Rabi model with a Kerr term: bounds on ⟨a†a⟩

A doublet (σz = ±1, σ₊ = σ₋† = |↑⟩⟨↓|) couples to an untruncated oscillator a. In units of a's quantum,
H = a†a + σz + 0.5a†²a² + 0.4(a + a†)(σ₊ + σ₋).
Enclose ⟨a†a⟩ in the lowest of the states that H connects to |0,↓⟩ (no quanta).

Bounds are rounded outwards (lower ones down, upper ones up), and pivots are rounded down. Widths come from the printed numbers.

aσ₊ annihilates |0,↓⟩, and a†σ₊ and a†σ₋ alternately generate |0,↓⟩, |1,↑⟩, |2,↓⟩, |3,↑⟩, |4,↓⟩, …. In this chain d(n) = ⟨n|H|n⟩ and β(n) = ⟨n−1|H|n⟩², counting sites from 0.
|2j,↓⟩: d(2j) = 2j − 1 + 0.5(2j)(2j−1) = 2j² + j − 1, β(2j) = 0.16(2j).
|2j+1,↑⟩: d(2j+1) = (2j+1) + 1 + 0.5(2j+1)(2j) = 2j² + 3j + 2, β(2j+1) = 0.16(2j+1).
Thus d = −1, 2, 2, 7, 9, 16, 20, 29, … and β = 0, 0.16, 0.32, 0.48, 0.64, 0.8, 0.96, 1.12, ….

The lowest state is a trial state for H + εa†a, whose lowest level therefore obeys E(ε) ≤ E(0) + ε⟨a†a⟩. So E(0) is needed from above, and E(±ε) from below. The state ψ = (100, −14, 3) has Σψ² = 10205 and Σdψ² = −10000 + 392 + 18 = −9590, and the links subtract 2(1400√0.16 + 42√0.32) ≥ 1167.5, so ⟨H⟩ ≤ (−9590 − 1167.5)/10205 ≤ −1.0541. Its own value of a†a, (196 + 18)/10205 ≈ 0.0210, is no bound.

For ε = 0.05, d(2j) = 2j² + 1.1j − 1 and d(2j+1) = 2j² + 3.1j + 2.05. For any weight q > 0, a link can lower the energy by at most qψ(n)² + (β/q)ψ(n−1)², by a completed square. So H ≥ diag R, with R(n) = d(n) − q(n) − β(n+1)/q(n+1) and q(0) = 0. The weights q(2j) = 1.25(2j) and q(2j+1) = 2.5(2j+1) give
R(2j) = 2j² + 1.1j − 1 − 1.25(2j) − 0.064 = 2j² − 1.4j − 1.064,
R(2j+1) = 2j² + 3.1j + 2.05 − 2.5(2j+1) − 0.128 = 2j² − 1.9j − 0.578.
Beyond site 3, R(n) ≥ R(5) = 3.622 ≥ x = −1.0535, so there the pivots of H − x, eliminated inwards by p(n) = d(n) − x − β(n+1)/p(n+1), are at least q(n). From q(4) = 5, rounding down:
p(3): 8.2035 − 0.64/5 → 8.0755
p(2): 3.1535 − 0.48/8.0755 → 3.094
p(1): 3.1035 − 0.32/3.094 → 3
p(0): 0.0535 − 0.16/3 → 0.0001
All are positive, so E(0.05) ≥ −1.0535.

For ε = −0.05, d(2j) = 2j² + 0.9j − 1 and d(2j+1) = 2j² + 2.9j + 1.95. The same q gives R(2j) = 2j² − 1.6j − 1.064 and R(2j+1) = 2j² − 2.1j − 0.678. Beyond site 3, R(n) ≥ R(5) = 3.122 ≥ x = −1.0554, and from q(4) = 5:
p(3): 7.9054 − 0.64/5 → 7.7774
p(2): 2.9554 − 0.48/7.7774 → 2.8936
p(1): 3.0054 − 0.32/2.8936 → 2.8948
p(0): 0.0554 − 0.16/2.8948 → 0.0001
So E(−0.05) ≥ −1.0554.

Hence ⟨a†a⟩ ≥ (−1.0535 + 1.0541)/0.05 = 0.012 and ⟨a†a⟩ ≤ (−1.0541 + 1.0554)/0.05 = 0.026. With more digits in the energies, and ⟨a†a⟩ ≈ 0.0194 as the scale:
last site kept | ε | lower | upper | width/⟨a†a⟩
1 | ±0.1 | −0.005 | 0.042 | 2.4
1 | ±0.01 | −0.21 | 0.25 | 24
1 | ±0.001 | −2.24 | 2.28 | 233
3 | ±0.1 | 0.0186 | 0.0202 | 0.082
3 | ±0.01 | 0.01924 | 0.01952 | 0.014
3 | ±0.001 | 0.0187 | 0.0201 | 0.072
5 | ±0.1 | 0.0186 | 0.0202 | 0.082
5 | ±0.01 | 0.01930 | 0.01946 | 0.0082
5 | ±0.001 | 0.019370 | 0.019386 | 8.2e-4

The curvature −E″(0) ≈ 0.015 adds about 0.015|ε| to the width at small ε, while errors in the energies are divided by |ε|. From the row with last site 5 and ε = ±0.001, 0.019370 ≤ ⟨a†a⟩ ≤ 0.019386.